Raising a lower bound with T1 and T2 operators, a few at a time: 6 electrons in 5 orbitals of hypofluorous acid with its F–O–H angle at 95°

Hypofluorous acid (FHO, SMILES OF), with its F–O–H angle set to 95°. Bond lengths in Å: O–F 1.38; O–H 0.97. We keep 6 electrons in 5 localized RHF/cc-pVDZ orbitals, and freeze the other 12. Filled in the mean field: 1 = σ(O–H), 2 = σ(O–F), 3 = sp(O). Empty: 4 = σ*(O–F), 5 = σ*(O–H).

Let a_p and b_p remove an up and a down electron from orbital p, and E_pq = a_p†a_q + b_p†b_q. Then H = Σ h_pq E_pq + ½ Σ (pq|rs) (E_pq E_rs − δ_qr E_ps) is defined by these rounded integrals, with h_pq = h_qp and (pq|rs) = (qp|rs) = (rs|pq). Any others are set to zero. That can drop small repulsion integrals. With that and the rounding, this H is only a model of the active space. Energies are in millihartree.
h11 = −4071, h22 = −3772, h33 = −4020, h44 = −3184, h55 = −2600, h12 = −224, h13 = −324, h14 = −66, h15 = −605, h23 = −236, h24 = −528, h25 = 9, h34 = −71, h35 = 7, h45 = 26
(11|11) = 883, (11|22) = 508, (11|33) = 585, (11|44) = 560, (11|55) = 706, (22|22) = 797, (22|33) = 526, (22|44) = 725, (22|55) = 429, (33|33) = 913, (33|44) = 612, (33|55) = 510, (44|44) = 730, (44|55) = 469, (55|55) = 658
(12|12) = 25, (13|13) = 24, (14|14) = 35, (15|15) = 174, (23|23) = 34, (24|24) = 238, (34|34) = 69, (35|35) = 38, (45|45) = 19
(11|13) = 33, (11|14) = 16, (11|15) = 104, (11|24) = 152, (11|25) = 15, (11|34) = −23, (11|35) = 54, (22|12) = 41, (22|14) = 41, (22|15) = 99, (22|23) = 39, (22|24) = −72, (22|34) = 71, (33|14) = −24, (33|15) = 167, (33|24) = 185, (33|25) = −24, (33|34) = −16, (33|35) = −57, (33|45) = −38, (44|12) = 26, (44|14) = 26, (44|15) = 134, (44|23) = 25, (44|34) = 45, (55|15) = 15, (55|24) = 113, (55|35) = 44
(12|14) = 28, (12|34) = 17, (12|45) = 17, (13|15) = 26, (13|34) = −21, (13|35) = 20, (14|25) = 15, (14|34) = 23, (14|45) = 22, (15|24) = 68, (15|35) = −17, (23|24) = 19, (23|34) = 45, (23|35) = −17, (34|35) = −23

E₀ is the lowest energy of this finite-basis H for 6 electrons with total spin 0. ⟨H⟩ is linear in the moments γ_pq = ⟨E_pq⟩ and Γ(pq|rs) = ⟨E_pq E_rs⟩ − δ_qr γ_ps, the spin-free one- and two-electron reduced density matrices (RDMs). As H is real, we can take the state to be real, with γ_pq = γ_qp and Γ(pq|rs) = Γ(rs|pq) = Γ(qp|sr). Minimizing ⟨H⟩ over all values of the moments that meet a chosen set of necessary conditions is a semidefinite program, and gives a lower bound (the variational 2-RDM method, or bootstrap).

Our operators are the excitations E_pq, the triplet excitations M_pq = √6 b_p†a_q, the singlet pairs S_pq = b_q a_p + b_p a_q, the triplet pairs T_pq = √6 a_q a_p, the hole pairs S† and T†, and c_p = √2 a_p and c†. The square roots only clear fractions. Averaging a state over all directions of its spin leaves γ and Γ unchanged, so we always do so, for trial states too. Then γ and Γ determine the averages of our operators' products, through ⟨a_p†a_q⟩ = γ_pq/2, ⟨a_p†b_r†b_s a_q⟩ = [2Γ(pq|rs) + Γ(ps|rq)]/6 and ⟨a_p†a_r†a_s a_q⟩ = [Γ(pq|rs) − Γ(ps|rq)]/6, and the same with a and b exchanged.

The N-representability conditions that we impose are:
- Sum rules, two for the number of electrons and one for the total spin: Σ γ_pp = 6, Σ_r Γ(pq|rr) = 5γ_pq and Σ_r Γ(pr|rq) = −γ_pq.
- The square O†O has ⟨O†O⟩ ≥ 0 for every real combination O of the operators in a chosen basis, so that their moment matrix ⟨A†B⟩ is positive semidefinite. It has a block for each type of operator, and the constant 1 counts as type E. Complete blocks give the P (S, T), Q (S†, T†) and G (E, M) conditions.

For a cubic operator O, the three-body terms cancel in the anticommutator {O†, O} = O†O + OO†, which we take as its square. So ⟨{O†, O}⟩ ≥ 0 is one more condition on the same moments (Erdahl). Cubic operators in the basis get blocks of their own, with entries ⟨{A†, B}⟩. The blocks Ec and Ma hold the products E_pq c_r (spin 1/2) and M_pq a_r (spin 3/2), and if complete they give the T2 condition. Sc and Ta hold S_pq c_r (spin 1/2) and T_pq a_r (spin 3/2), and give T1. Not all are independent, as S_pq c_r + S_qr c_p + S_rp c_q = 0. As in the T2′ condition, block Ec can also take linear operators L′ and L″, through ⟨(O + L′)†(O + L′) + (O + L″)(O + L″)†⟩ ≥ 0. We still write this as ⟨{O†, O}⟩, counting L′ and L″ among O's terms and marking them, as in c1′ and c1″.

This H is small enough to diagonalize, so we do that first. To make a trial state, we take the main kets of the exact lowest state, and optimize and round their amplitudes. This trial state, which we don't normalize, gives an upper bound. In its kets, pq creates the singlet pair a_p†b_q† + a_q†b_p†, and pp creates a_p†b_p†.
ψ = 1000|11 22 33⟩ − 153|11 33 44⟩ − 87|22 33 55⟩ − 37|11 22 44⟩ − 26|11 23 44⟩ − 24|11 22 35⟩ − 22|13 22 55⟩ + 19|11 22 34⟩ − 17|11 22 55⟩ + 16|33 44 55⟩ − 15|15 24 33⟩ + 14|12 33 45⟩ − 13|15 22 33⟩ − 12|22 33 44⟩ + 11|11 22 45⟩ + 11|11 24 33⟩ − 11|12 33 44⟩ − 11|14 22 33⟩ + 7|13 22 44⟩ − 5|12 33 55⟩ + 5|15 33 44⟩ + 4|11 35 44⟩ + 4|13 44 55⟩ + 4|22 44 55⟩ + 3|11 44 55⟩ − 3|24 33 55⟩ − 2|13 24 55⟩ + 2|22 33 45⟩ + 2|23 44 55⟩ + |11 24 35⟩
Its energy is U ≈ −14888.046, and its correlation energy, counted from its first ket, is 65. The orbitals hold 1.98, 1.95, 1.99, 0.06 and 0.02 electrons. By the gap we mean U minus the lower bound, and by a gain or loss a rise or fall of the lower bound. We also use E₀ to judge our progress and decide when to stop.

We start with every linear and quadratic operator in the basis. The bound is then −14890.993.

At each step we look for single operators or small groups that would rule out the current minimizer, and shortlist them, mainly by cheap estimates that use ψ. We try each candidate by solving again, and keep the one that raises the bound most per operator. Those that we show or work through are picked afterwards: the winner, and a sample that favours large gains and violations. Choices are made before rounding, and ties or very near ties are broken arbitrarily. Gains, losses and computed bounds follow from the rounded gaps, so a very small gain or loss shows as zero. Moments, matrix entries, weights and other diagnostics are each rounded from unrounded values, so they can disagree in the last digits, or show as zero when small. Numbers are computed in floating point unless they are called proved. Proved bounds are rounded outwards, and the windows between them come from the printed numbers, as do percentages. By the minimizer we mean the optimal moments, taken near their analytic centre if they aren't unique.

The dual solution is a certificate: it writes ⟨H⟩ as the bound plus nonnegative terms, such as weighted squares. A term's slack is its value in ψ, so the slacks add up to the gap and show where the bound, or ψ, falls short. In a tight certificate, an operator's square can therefore have a large weight only if the operator nearly annihilates ψ. A certificate's split into squares isn't unique, so squares that we quote in different places can come from different splits.

Step 1. The gap is 2.947. We try 25 candidates, and show 7.
Terms with most slack, taking at most one from each block: the square of E45 + 0.99 E11 + 0.85 E21 − 2.08 + … with weight 45 has 0.6; the square of T24† − 0.79 T15† − 0.11 T12† + 0.08 T14† + … with weight 93 has 0.34.
The off-diagonal moments that lower the minimizer's energy most, relative to ψ, are Γ(15|15) = −0.185 (−0.172 in ψ; coefficient 174 in ⟨H⟩, counting every term with this moment), Γ(24|24) = −0.302 (−0.298 in ψ; coefficient 238 in ⟨H⟩), Γ(14|14) = −0.049 (−0.023 in ψ; coefficient 35 in ⟨H⟩) and Γ(15|24) = −0.092 (−0.086 in ψ; coefficient 136 in ⟨H⟩).
Gains from some candidates: E21c5 and E45c5 → 0.080; E25c1 → 0.000; M11a4, M12a5 and M22a4 → 0.101; M11a4, M12a5, M22a4 and M42a4 → 0.240; M11a5, M13a5, M21a4 and M22a5 → 0.214; M11a5, M21a4 and M22a5 → 0.133; S11c5, S33c5, S55c1 and S55c3 → 0.052.
A larger group can help where its members can't. So when progress is slow, we may also add many of a block's operators at once, and repeatedly drop those that the certificate needs least. Of the groups along the way that are small enough for one step (never over 14) and keep over 15% of the gain that the pruning starts with, we take the one that gains most per operator. Blocks that are hardly violated or lack fewer than four operators are left out. A dash means that the operators added gain too little to be worth pruning, or that pruning left no such group. In block Ec the pruning starts from only 64 of the missing operators.
block | lowest eigenvalue if complete | missing operators | gain from all | group left by pruning | its gain | per operator
Ec | −0.017 | 135 | 2.858 | E11c1, E11c5, E15c1, E15c5, E24c1, E35c3, E41c2, E42c1, E44c5, E51c1 | 0.298 | 0.030
Ma | −0.016 | 50 | 2.647 | M11a5, M12a4, M12a5, M13a5, M21a4, M23a4, M31a5, M32a4, M41a3, M42a3, M44a5, M51a3 | 1.035 | 0.086
Sc | −0.014 | 50 | 2.032 | S11c2, S11c3, S11c5, S22c1, S22c5, S24c5, S33c1, S33c2, S33c5, S44c1, S44c2, S44c3, S55c1, S55c2 | 0.549 | 0.039
We keep M11a5, M12a4, M12a5, M13a5, M21a4, M23a4, M31a5, M32a4, M41a3, M42a3, M44a5 and M51a3.

If a square averages to −v at the minimizer, forcing it up to zero should raise the bound by about kv²/2, where k is its stiffness. A new operator often gains more than that, since it allows other squares too. One extra solve gives the stiffness of every square: 1/k = gᵀ(∇²Φ)⁻¹g, where g is the gradient of that average with respect to the independent moments, and Φ = −μ Σ log det is the interior-point solver's barrier, summed over the blocks and scalar inequalities, at the central path's point with μ = gap/200.

Step 2. The gap is 1.912. We try 46 candidates, and show 7.
Terms with most slack: the square of E24 + 0.34 E11 + 0.29 E55 − 0.27 E22 + … with weight 348 has 0.33; the square of M11a5 − 0.9 M32a4 − 0.39 M12a4 + 0.39 M13a5 + … with weight 91 has 0.27.
Off the diagonal, the energy is lowered most by Γ(11|24) = 0.033 (0.038 in ψ; coefficient 304 in ⟨H⟩), Γ(24|33) = 0.035 (0.039 in ψ; coefficient 370 in ⟨H⟩) and Γ(15|24) = −0.096 (−0.086 in ψ; coefficient 136 in ⟨H⟩).
The minimizer has Γ(44|44) = 0.0532 (0.0519 in ψ) and Γ(14|45) = −0.0004 (0.0011 in ψ; coefficient 44 in ⟨H⟩). For A = M41a4, B = M11a5, C = M21a5 and D = M42a5,
⟨{A†, A}⟩ = 3γ44 − Γ(11|44) − 2Γ(14|41) − 3Γ(44|44) = 0.0147
⟨{A†, B}⟩ = −2Γ(14|45) − Γ(15|44) = 0.0055, ⟨{B†, B}⟩ = 3γ11 − 3Γ(11|11) − Γ(11|55) − 2Γ(15|51) = 0.0076
⟨{A†, C}⟩ = −2Γ(24|45) − Γ(25|44) = −0.0014, ⟨{B†, C}⟩ = 3γ12 − 3Γ(11|12) − 2Γ(12|55) − Γ(15|52) = 0.0009, ⟨{C†, C}⟩ = 3γ22 − 2Γ(11|22) + Γ(11|55) − Γ(12|21) − Γ(15|51) − 2Γ(22|55) − Γ(25|52) = 0.002
⟨{A†, D}⟩ = Γ(12|45) − Γ(15|42) = −0.0468, ⟨{B†, D}⟩ = −Γ(11|24) − 2Γ(12|41) = 0.0023, ⟨{C†, D}⟩ = −3Γ(12|42) = 0.0123, ⟨{D†, D}⟩ = 3γ44 − 2Γ(22|44) + Γ(22|55) − Γ(24|42) − Γ(25|52) − 2Γ(44|55) − Γ(45|54) = 0.184
So O = A − 0.6B − 0.4C + 0.3D has ⟨{O†, O}⟩ = −0.0026, against 0.0079 in ψ.
Adding M21a5, M41a4 and M42a5 would give the enlarged matrix the lowest eigenvalue −0.0068, whose eigenvector's square has stiffness 5600, which suggests a gain of 0.13. They gain 0.139, and separately they gain 0.022, 0.028 and 0.000.
Other candidates:
add | lowest eigenvector of the enlarged matrix | eigenvalue −v | eigenvector's square in ψ | k | kv²/2 | gain
M41a2 | 0.8 M12a4 + 0.3 M44a5 − 0.3 M21a4 + 0.05 M41a2 + … | −0.0023 | 0.0026 | 12000 | 0.032 | 0.055
M41a4, M42a5 | 0.8 M41a4 + 0.4 M44a5 − 0.3 M11a5 + 0.2 M31a5 + … | −0.0060 | 0.0025 | 5400 | 0.10 | 0.103
M51a2 | 0.8 M11a5 − 0.4 M32a4 + 0.3 M13a5 + 0.017 M51a2 + … | −0.0010 | 0.00071 | 160000 | 0.080 | 0.132
M51a5 | 0.7 M51a5 − 0.6 M44a5 + 0.1 M11a5 − 0.1 M32a4 + … | −0.0035 | 0.0024 | 9100 | 0.056 | 0.068
M53a5 | 0.6 M11a5 + 0.6 M44a5 + 0.4 M53a5 + 0.2 M23a4 + … | −0.0013 | 0.0019 | 18000 | 0.015 | 0.046
M54a5 | 0.6 M54a5 + 0.6 M11a5 + 0.3 M31a5 + 0.2 M44a5 + … | −0.0020 | 0.0013 | 23000 | 0.046 | 0.074
We keep M51a2, which takes two electrons from σ(O–H) and σ(O–F) and puts one into σ*(O–H).

Step 3. The gap is 1.780. We try 44 candidates, and show 5.
Slack in each block or other part of the certificate, leaving out any that rounds to zero: E 0.77, M 0.24, S 0.06, S† 0.26, T† 0.21, Ma 0.24.
Gains from some candidates: M21a5 → 0.062; M41a4 and M42a5 → 0.089; M41a5 → 0.013; M51a5 → 0.079; S24c1 and S25c4 → 0.009.
We again add many operators at once and prune them. In block Ec the pruning starts from only 64 of the missing operators.
block | lowest eigenvalue if complete | missing operators | gain from all | group left by pruning | its gain | per operator
Ec | −0.012 | 135 | 1.691 | E11c4, E11c5, E12c4, E14c1, E14c2, E15c1, E22c5, E24c1, E25c1, E25c2, E42c1, E54c2, E54c4, c2′ | 0.094 | 0.0067
Ma | −0.015 | 37 | 1.480 | M24a5, M34a5, M41a2 | 0.247 | 0.082
Sc | −0.013 | 50 | 1.088 | S11c5, S12c4, S22c1, S22c3, S22c5, S24c1, S24c5, S33c1, S33c5, S44c1, S44c3, S55c1, S55c3, S55c4 | 0.330 | 0.024
We keep M24a5, M34a5 and M41a2.

Step 4. The gap is 1.533. We try 41 candidates, and show 9.
The minimizer has Γ(14|14) = −0.034 (−0.023 in ψ; coefficient 35 in ⟨H⟩). For A = M12a4, B = M12a3, C = M21a4 and D = M41a2,
⟨{A†, A}⟩ = 3γ11 − 2Γ(11|22) − 2Γ(11|44) − Γ(12|21) − Γ(14|41) + Γ(22|44) − Γ(24|42) = 0.00261
⟨{A†, B}⟩ = −2Γ(11|34) − Γ(13|41) + Γ(22|34) − Γ(23|42) = −0.0058, ⟨{B†, B}⟩ = 3γ11 − 2Γ(11|22) − 2Γ(11|33) − Γ(12|21) − Γ(13|31) + Γ(22|33) − Γ(23|32) = 0.044
⟨{A†, C}⟩ = −3Γ(12|12) = −0.0114, ⟨{B†, C}⟩ = 0, ⟨{C†, C}⟩ = 3γ22 − 2Γ(11|22) + Γ(11|44) − Γ(12|21) − Γ(14|41) − 2Γ(22|44) − Γ(24|42) = 0.181
⟨{A†, D}⟩ = 3Γ(14|14) = −0.1025, ⟨{B†, D}⟩ = 3Γ(13|14) = 0.001, ⟨{C†, D}⟩ = −3Γ(24|24) = 0.894, ⟨{D†, D}⟩ = 3γ44 + Γ(11|22) − 2Γ(11|44) − Γ(12|21) − Γ(14|41) − 2Γ(22|44) − Γ(24|42) = 5.78
So O = A + 0.13B − 0.1C + 0.03D has ⟨{O†, O}⟩ = −0.00037, against 0.0019 in ψ.
Adding M12a3 would give eigenvalue −0.00085 and stiffness 22000, so we expect 0.008. It gains 0.020.
Other candidates:
add | eigenvector | −v | in ψ | k | kv²/2 | gain
M21a5 | 0.8 M21a5 + 0.4 M11a5 − 0.3 M44a5 − 0.2 M23a4 + … | −0.0024 | 0.0011 | 12000 | 0.035 | 0.056
M31a4 | 0.6 M12a4 + 0.5 M32a4 + 0.4 M44a5 + 0.07 M31a4 + … | −0.00017 | 0.00079 | 280000 | 0.004 | 0.013
M51a5 | 0.7 M44a5 − 0.7 M51a5 − 0.1 M11a5 − 0.1 M21a4 + … | −0.0032 | 0.0010 | 7500 | 0.038 | 0.062
M52a3 | 0.8 M32a4 − 0.4 M23a4 − 0.3 M13a5 + 0.013 M52a3 + … | −0.00078 | 0.00036 | 190000 | 0.058 | 0.097
M52a4 | 0.5 M32a4 + 0.5 M31a5 − 0.5 M23a4 + 0.1 M52a4 + … | −0.00014 | 0.00082 | 120000 | 0.001 | 0.009
M52a5 | 0.6 M32a4 − 0.5 M13a5 − 0.4 M12a4 − 0.3 M52a5 + … | −0.0011 | 0.00090 | 20000 | 0.012 | 0.030
M54a5 | 0.9 M54a5 + 0.3 M11a5 − 0.2 M44a5 + 0.1 M12a5 + … | −0.0037 | 0.00058 | 12000 | 0.082 | 0.095
S24c1, S25c4 | S25c4 + 0.2 S24c1 | −0.00061 | 0.0011 | 12000 | 0.002 | 0.003
We keep M52a3, which takes two electrons from σ(O–F) and sp(O) and puts one into σ*(O–H).

Step 5. The gap is 1.436. We try 40 candidates, and show 9.
(a) The minimizer has Γ(44|55) = 0.010 (0.004 in ψ) and Γ(14|45) = −0.0003 (0.0011 in ψ; coefficient 44 in ⟨H⟩). For A = M44a5, B = M51a5, C = M21a4 and D = M51a3,
⟨{A†, A}⟩ = 3γ44 − 3Γ(44|44) − Γ(44|55) − 2Γ(45|54) = 0.0067
⟨{A†, B}⟩ = −2Γ(14|45) − Γ(15|44) = 0.0053, ⟨{B†, B}⟩ = 3γ55 − Γ(11|55) − 2Γ(15|51) − 3Γ(55|55) = 0.0069
⟨{A†, C}⟩ = Γ(12|45) + 2Γ(15|42) = 0.021, ⟨{B†, C}⟩ = −Γ(24|55) − 2Γ(25|54) = −0.002, ⟨{C†, C}⟩ = 3γ22 − 2Γ(11|22) + Γ(11|44) − Γ(12|21) − Γ(14|41) − 2Γ(22|44) − Γ(24|42) = 0.18
⟨{A†, D}⟩ = 0, ⟨{B†, D}⟩ = Γ(11|35) − Γ(13|51) − 3Γ(35|55) = −0.138, ⟨{C†, D}⟩ = −Γ(24|35) − 2Γ(25|34) = −0.01, ⟨{D†, D}⟩ = 3γ55 + Γ(11|33) − 2Γ(11|55) − Γ(13|31) − Γ(15|51) − 2Γ(33|55) − Γ(35|53) = 5.90
So O = A − B − 0.1C − 0.02D has ⟨{O†, O}⟩ = −0.0030, against 0.0044 in ψ.
Adding M51a5 would give eigenvalue −0.0031 and stiffness 7400, so we expect 0.036. It gains 0.060.
(b) The minimizer has γ44 = 0.0577 (0.0557 in ψ) and γ55 = 0.0238 (0.0219 in ψ). For A = S25c4 and B = S24c1,
⟨{A†, A}⟩ = 4 − 2γ22 − 2γ44 − 2γ55 + Γ(22|44) + 2Γ(22|55) + 2Γ(25|52) + Γ(44|55) = 0.00086
⟨{A†, B}⟩ = γ15 − Γ(12|25) + Γ(14|45) − Γ(15|22) = −0.00470, ⟨{B†, B}⟩ = 4 − 2γ11 − 2γ22 − 2γ44 + Γ(11|22) + Γ(11|44) + 2Γ(22|44) + 2Γ(24|42) = 0.0198
So O = A + 0.2B has ⟨{O†, O}⟩ = −0.00023, against 0.00088 in ψ.
Adding S24c1 and S25c4 would give eigenvalue −0.00024 and stiffness 10000, so we expect less than 0.001. They gain 0.000.
Gains from other candidates: M11a2 → 0.008; M14a5 → 0.014; M21a2 and M21a3 → 0.090; M21a5 → 0.054; M21a5, M41a4 and M54a5 → 0.204; M41a4, M42a5 and M54a5 → 0.208; M54a5 → 0.080.
We keep M54a5, which takes two electrons from σ*(O–F) and σ*(O–H) and puts one into σ*(O–H). To see why M54a5 and M34a5 go together, note that (M54a5)†|11 22 35⟩ = (M34a5)†|11 22 33⟩. These kets have amplitudes −24 and 1000 in ψ, so they cancel in the adjoint of M54a5 + 0.024 M34a5. Its square averages to 0.0038 in ψ, against 0.0071 for M54a5 alone. The new certificate has M54a5 in the square of M54a5 + 0.41 M11a5 − 0.35 M12a4 + 0.03 M34a5 + …, with weight 32, and its cross terms with M54a5 supply 5.9 of the coefficient 14 of γ35 in ⟨H⟩.

Step 6. The gap is 1.356. We try 38 candidates, and show 10.
The minimizer has Γ(44|55) = 0.009 (0.004 in ψ) and Γ(55|55) = 0.0194 (0.0177 in ψ). For A = M44a5, B = M51a5, C = M21a4 and D = M51a3,
⟨{A†, A}⟩ = 3γ44 − 3Γ(44|44) − Γ(44|55) − 2Γ(45|54) = 0.0068
⟨{A†, B}⟩ = −2Γ(14|45) − Γ(15|44) = 0.00498, ⟨{B†, B}⟩ = 3γ55 − Γ(11|55) − 2Γ(15|51) − 3Γ(55|55) = 0.0074
⟨{A†, C}⟩ = Γ(12|45) + 2Γ(15|42) = 0.0212, ⟨{B†, C}⟩ = −Γ(24|55) − 2Γ(25|54) = −0.0029, ⟨{C†, C}⟩ = 3γ22 − 2Γ(11|22) + Γ(11|44) − Γ(12|21) − Γ(14|41) − 2Γ(22|44) − Γ(24|42) = 0.18
⟨{A†, D}⟩ = 0, ⟨{B†, D}⟩ = Γ(11|35) − Γ(13|51) − 3Γ(35|55) = −0.138, ⟨{C†, D}⟩ = −Γ(24|35) − 2Γ(25|34) = 0.00, ⟨{D†, D}⟩ = 3γ55 + Γ(11|33) − 2Γ(11|55) − Γ(13|31) − Γ(15|51) − 2Γ(33|55) − Γ(35|53) = 5.90
So O = A − B − 0.1C − 0.02D has ⟨{O†, O}⟩ = −0.0019, against 0.0044 in ψ.
Adding M51a5 would give eigenvalue −0.0027 and stiffness 9400, so we expect 0.034. It gains 0.055.
Other candidates:
add | eigenvector | −v | in ψ | k | kv²/2 | gain
M11a4 | 0.7 M12a4 + 0.5 M11a4 − 0.3 M23a4 + 0.2 M31a5 + … | −0.0010 | 0.0013 | 21000 | 0.011 | 0.038
M21a5 | 0.9 M21a5 − 0.3 M44a5 + 0.3 M11a5 − 0.2 M23a4 + … | −0.0025 | 0.00095 | 13000 | 0.041 | 0.057
M21a5, M41a4, M42a5 | 0.6 M41a4 − 0.5 M21a5 + 0.4 M44a5 − 0.4 M11a5 + … | −0.0056 | 0.0013 | 5600 | 0.088 | 0.186
M22a4 | 0.7 M22a4 − 0.6 M12a4 − 0.3 M54a5 + 0.2 M21a4 + … | −0.0017 | 0.00058 | 15000 | 0.022 | 0.043
M22a5 | 0.5 M22a5 − 0.4 M44a5 + 0.4 M21a4 + 0.4 M31a5 + … | −0.0012 | 0.00078 | 34000 | 0.024 | 0.066
M22a5, M51a5, M52a5 | 0.5 M44a5 − 0.5 M51a5 − 0.4 M22a5 − 0.3 M54a5 + … | −0.0043 | 0.0011 | 7600 | 0.070 | 0.184
M33a5 | 0.6 M44a5 + 0.4 M32a4 − 0.4 M31a5 + 0.3 M33a5 + … | −0.00062 | 0.00032 | 140000 | 0.027 | 0.066
M41a4 | 0.7 M44a5 + 0.5 M41a4 − 0.3 M11a5 − 0.3 M54a5 + … | −0.0029 | 0.0019 | 6000 | 0.025 | 0.063
M53a5 | 0.6 M44a5 + 0.4 M11a5 − 0.4 M54a5 + 0.3 M53a5 + … | −0.0010 | 0.00091 | 28000 | 0.014 | 0.046
We keep M22a5, which takes two electrons from σ(O–F) and σ*(O–H) and puts one into σ(O–F).

Step 7. The gap is 1.290. We try 35 candidates, and show 8.
Slack by part: E 0.54, M 0.16, S 0.08, S† 0.18, T† 0.13, Ma 0.20.
Terms with most slack: the square of E24 + 0.48 E11 − 0.41 E22 + 0.4 E55 + … with weight 196 has 0.26; the square of M33 − 0.9 M15 − 0.83 M11 − 0.7 M22 + … with weight 14 has 0.11.
The minimizer has Γ(14|42) = −0.0054 (−0.0045 in ψ; coefficient 0 in ⟨H⟩). For A = M21a5, B = M44a5, C = M12a5 and D = M51a2,
⟨{A†, A}⟩ = 3γ22 − 2Γ(11|22) + Γ(11|55) − Γ(12|21) − Γ(15|51) − 2Γ(22|55) − Γ(25|52) = 0.00181
⟨{A†, B}⟩ = −Γ(12|44) − 2Γ(14|42) = 0.00209, ⟨{B†, B}⟩ = 3γ44 − 3Γ(44|44) − Γ(44|55) − 2Γ(45|54) = 0.0069
⟨{A†, C}⟩ = −3Γ(12|12) = −0.0134, ⟨{B†, C}⟩ = −Γ(12|44) − 2Γ(14|42) = 0.0021, ⟨{C†, C}⟩ = 3γ11 − 2Γ(11|22) − 2Γ(11|55) − Γ(12|21) − Γ(15|51) + Γ(22|55) − Γ(25|52) = 0.184
⟨{A†, D}⟩ = −3Γ(25|25) = −0.025, ⟨{B†, D}⟩ = 0, ⟨{C†, D}⟩ = 3Γ(15|15) = −0.53, ⟨{D†, D}⟩ = 3γ55 + Γ(11|22) − 2Γ(11|55) − Γ(12|21) − Γ(15|51) − 2Γ(22|55) − Γ(25|52) = 5.79
So O = A − 0.3B + 0.12C + 0.02D has ⟨{O†, O}⟩ = −0.00077, against 0.0021 in ψ.
Adding M21a5 would give eigenvalue −0.0023 and stiffness 16000, so we expect 0.042. It gains 0.058.
Gains from other candidates: M11a4 → 0.038; M21a2, M41a4 and M42a5 → 0.169; M21a5 and M41a4 → 0.136; M21a5, M41a4 and M42a5 → 0.207; M41a4 → 0.073; M43a4 → 0.036; M51a5 → 0.064.
We keep M41a4, which takes two electrons from σ(O–H) and σ*(O–F) and puts one into σ*(O–F).

Step 8. The gap is 1.217. We try 35 candidates, and show 8.
add | eigenvector | −v | in ψ | k | kv²/2 | gain
M11a2 | 0.5 M54a5 − 0.4 M32a4 + 0.4 M11a2 − 0.3 M44a5 + … | −0.00066 | 0.00081 | 47000 | 0.010 | 0.027
M21a5 | 0.8 M21a5 − 0.3 M44a5 + 0.3 M11a5 − 0.3 M41a4 + … | −0.0026 | 0.0010 | 11000 | 0.037 | 0.063
M21a5, M41a5, M43a5 | 0.6 M21a5 − 0.5 M41a5 + 0.3 M11a5 − 0.3 M44a5 + … | −0.0047 | 0.00052 | 8000 | 0.088 | 0.270
M41a5 | 0.5 M41a5 − 0.5 M54a5 + 0.5 M44a5 + 0.3 M41a4 + … | −0.0022 | 0.0014 | 9100 | 0.022 | 0.040
M41a5, M42a5, M43a5 | 0.5 M41a5 + 0.4 M41a4 − 0.4 M54a5 + 0.3 M31a5 + … | −0.0034 | 0.00048 | 10000 | 0.058 | 0.140
M42a5 | 0.6 M41a4 + 0.4 M31a5 − 0.3 M12a4 + 0.3 M42a5 + … | −0.0021 | 0.0013 | 21000 | 0.046 | 0.074
M52a5 | 0.7 M54a5 + 0.4 M52a5 + 0.3 M31a5 − 0.2 M44a5 + … | −0.0017 | 0.00071 | 11000 | 0.016 | 0.030
M53a5 | 0.6 M44a5 + 0.3 M11a5 + 0.3 M53a5 − 0.3 M31a5 + … | −0.0011 | 0.0011 | 37000 | 0.022 | 0.056
We keep M21a5, M41a5 and M43a5. Since M43a5 takes an electron from the nearly empty σ*(O–H), and its adjoint puts an electron into the nearly full sp(O), both nearly annihilate ψ, and its square averages to only 0.061 there. The new certificate has M43a5 in the square of M21a5 − 0.84 M41a5 − 0.32 M23a4 + 0.31 M11a5 + 0.3 M43a5 + …, with weight 56, and its cross terms with M43a5 supply −10 of the coefficient −46 of Γ(11|34) in ⟨H⟩.

Step 9. The gap is 0.947. We try 32 candidates, and show 12.
Terms with most slack: the square of E15 + 0.62 E24 − 0.21 E55 + 0.6 + … with weight 365 has 0.15; the square of M21a5 − 0.93 M41a5 − 0.54 M23a4 + 0.43 M44a5 + … with weight 40 has 0.09.
The minimizer has Γ(55|55) = 0.0194 (0.0177 in ψ) and Γ(44|55) = 0.008 (0.004 in ψ). For A = M54a5, B = M12a5, C = M34a5 and D = M14a5,
⟨{A†, A}⟩ = 3γ55 − Γ(44|55) − 2Γ(45|54) − 3Γ(55|55) = 0.00619
⟨{A†, B}⟩ = −Γ(12|45) − 2Γ(15|42) = −0.0210, ⟨{B†, B}⟩ = 3γ11 − 2Γ(11|22) − 2Γ(11|55) − Γ(12|21) − Γ(15|51) + Γ(22|55) − Γ(25|52) = 0.182
⟨{A†, C}⟩ = 3γ35 − Γ(34|45) − 2Γ(35|44) − 3Γ(35|55) = −0.137, ⟨{B†, C}⟩ = −Γ(12|43) − 2Γ(13|42) = 0.00, ⟨{C†, C}⟩ = 3γ33 − 2Γ(33|44) − 2Γ(33|55) − Γ(34|43) − Γ(35|53) + Γ(44|55) − Γ(45|54) = 5.76
⟨{A†, D}⟩ = 3γ15 − Γ(14|45) − 2Γ(15|44) − 3Γ(15|55) = −0.083, ⟨{B†, D}⟩ = −2Γ(11|24) − Γ(12|41) + Γ(24|55) − Γ(25|54) = −0.05, ⟨{C†, D}⟩ = 3γ13 − 2Γ(13|44) − 2Γ(13|55) − Γ(14|43) − Γ(15|53) = 0.00, ⟨{D†, D}⟩ = 3γ11 − 2Γ(11|44) − 2Γ(11|55) − Γ(14|41) − Γ(15|51) + Γ(44|55) − Γ(45|54) = 5.77
So O = A + 0.1B + 0.02C + 0.016D has ⟨{O†, O}⟩ = −0.00070, against 0.00062 in ψ.
Adding M14a5 would give eigenvalue −0.0021 and stiffness 32000, so we expect 0.071. It gains 0.088.
Gains from other candidates: M11a3 → 0.024; M11a4 → 0.021; M13a4 → 0.071; M21a3 and M31a3 → 0.142; M23a5 → 0.067; M31a3 → 0.073; M32a5 → 0.047; M42a5 → 0.047; M51a4 → 0.067; M51a5 → 0.088; M52a5 → 0.037.
We keep M14a5, which takes two electrons from σ*(O–F) and σ*(O–H) and puts one into σ(O–H).

Step 10. The gap is 0.859. We try 30 candidates, and show 7.
add | eigenvector | −v | in ψ | k | kv²/2 | gain
M21a3, M31a3 | 0.6 M31a3 − 0.5 M23a4 + 0.4 M31a5 + 0.2 M32a4 + … | −0.0023 | 0.00026 | 51000 | 0.13 | 0.137
M22a4 | 0.7 M22a4 + 0.4 M23a4 − 0.3 M12a4 + 0.2 M21a4 + … | −0.0011 | 0.00023 | 57000 | 0.034 | 0.061
M23a5 | 0.5 M22a5 + 0.4 M23a5 − 0.4 M23a4 + 0.3 M41a5 + … | −0.0015 | 0.00074 | 38000 | 0.043 | 0.071
M32a5 | 0.7 M22a5 − 0.4 M31a5 − 0.3 M41a4 − 0.2 M32a5 + … | −0.0010 | 0.0012 | 76000 | 0.038 | 0.051
M42a4 | 0.6 M44a5 − 0.4 M42a4 + 0.4 M32a4 − 0.3 M22a5 + … | −0.00072 | 0.00064 | 23000 | 0.006 | 0.024
M42a5 | 0.7 M41a4 + 0.3 M21a5 − 0.3 M11a5 + 0.3 M42a5 + … | −0.0018 | 0.0010 | 22000 | 0.036 | 0.053
M53a4 | 0.7 M54a5 + 0.4 M11a5 + 0.3 M44a5 − 0.03 M53a4 + … | −0.00010 | 0.00041 | 560000 | 0.003 | 0.008
We keep M23a5, which takes two electrons from sp(O) and σ*(O–H) and puts one into σ(O–F). Since M23a5 takes an electron from the nearly empty σ*(O–H), and its adjoint puts an electron into the nearly full sp(O), both nearly annihilate ψ, and its square averages to only 0.018 there. The new certificate has M23a5 in the square of M44a5 + 0.83 M23a4 − 0.75 M41a5 − 0.57 M23a5 + …, with weight 30, and its cross terms with M23a5 supply 34 of the coefficient 50 of Γ(23|44) in ⟨H⟩.

In tables, O combines the new operators, and perhaps some already in the basis, so that its square has a negative average at the minimizer.

Steps 11 and 12, showing only what we keep:
step | gap | add | O | ⟨{O†, O}⟩ | in ψ | gain
11 | 0.788 | M31a3 | (no short one found with round coefficients and a sizeable violation) | – | – | 0.099
12 | 0.689 | M43a4 | (no short one found with round coefficients and a sizeable violation) | – | – | 0.075

With 27 operators added, the bound is −14888.660 and the gap is 0.614. We stop here to keep the program small.

To judge what completing one block would gain, we can add up kv²/2 over the negative eigenvectors that it would have at the last minimizer:
block | lowest eigenvalue | Σ kv²/2 | gain
Ec | −0.0044 | 0.88 | 0.525
Ma | −0.0029 | 0.24 | 0.314
Sc | −0.0036 | 0.11 | 0.178
Ta | 0 | 0 | 0.000
Completing every cubic block would leave a gap of 0.087.

To see which of the first 11 choices still matter, we take each out of the final basis in turn:
operators | gain when added | loss if removed now
M11a5, M12a4, M12a5, M13a5, M21a4, M23a4, M31a5, M32a4, M41a3, M42a3, M44a5, M51a3 | 1.035 | 2.096
M51a2 | 0.132 | 0.159
M24a5, M34a5, M41a2 | 0.247 | 0.546
M52a3 | 0.097 | 0.095
M54a5 | 0.080 | 0.171
M22a5 | 0.066 | 0.164
M41a4 | 0.073 | 0.174
M21a5, M41a5, M43a5 | 0.270 | 0.428
M14a5 | 0.088 | 0.095
M23a5 | 0.071 | 0.122
M31a3 | 0.099 | 0.098

The sum-of-squares certificate for the conditions that we chose, rounded to rational numbers and verified in exact arithmetic, proves E₀ ≥ −14888.660. These are some of its main squares:
weight | operator | slack
400 | E15 + 0.45 E24 − 0.21 E55 + 0.53 + … | 0.13
127 | M44a5 + 0.42 M11a5 − 0.42 M21a4 − 0.41 M22a5 + … | 0.04
124 | M32a4 − 0.57 M11a5 + 0.35 M12a4 − 0.35 M13a5 + … | 0.03
109 | M23a4 − 0.75 M31a5 + 0.32 M12a4 − 0.31 M11a5 + … | 0.09
64 | M54a5 − 0.25 M22a5 + 0.22 M11a5 − 0.16 M41a5 + … | 0.03
64 | M21a5 − 0.84 M41a5 + 0.26 M43a5 − 0.13 M23a5 + … | 0.04

With the trial state, we have proved −14888.660 ≤ E₀ ≤ −14888.045, a window of 0.615, or 0.95% of ψ's correlation energy. Our earlier diagonalization gave E₀ ≈ −14888.113, so the lower bound is off by 0.547 and the upper by 0.068.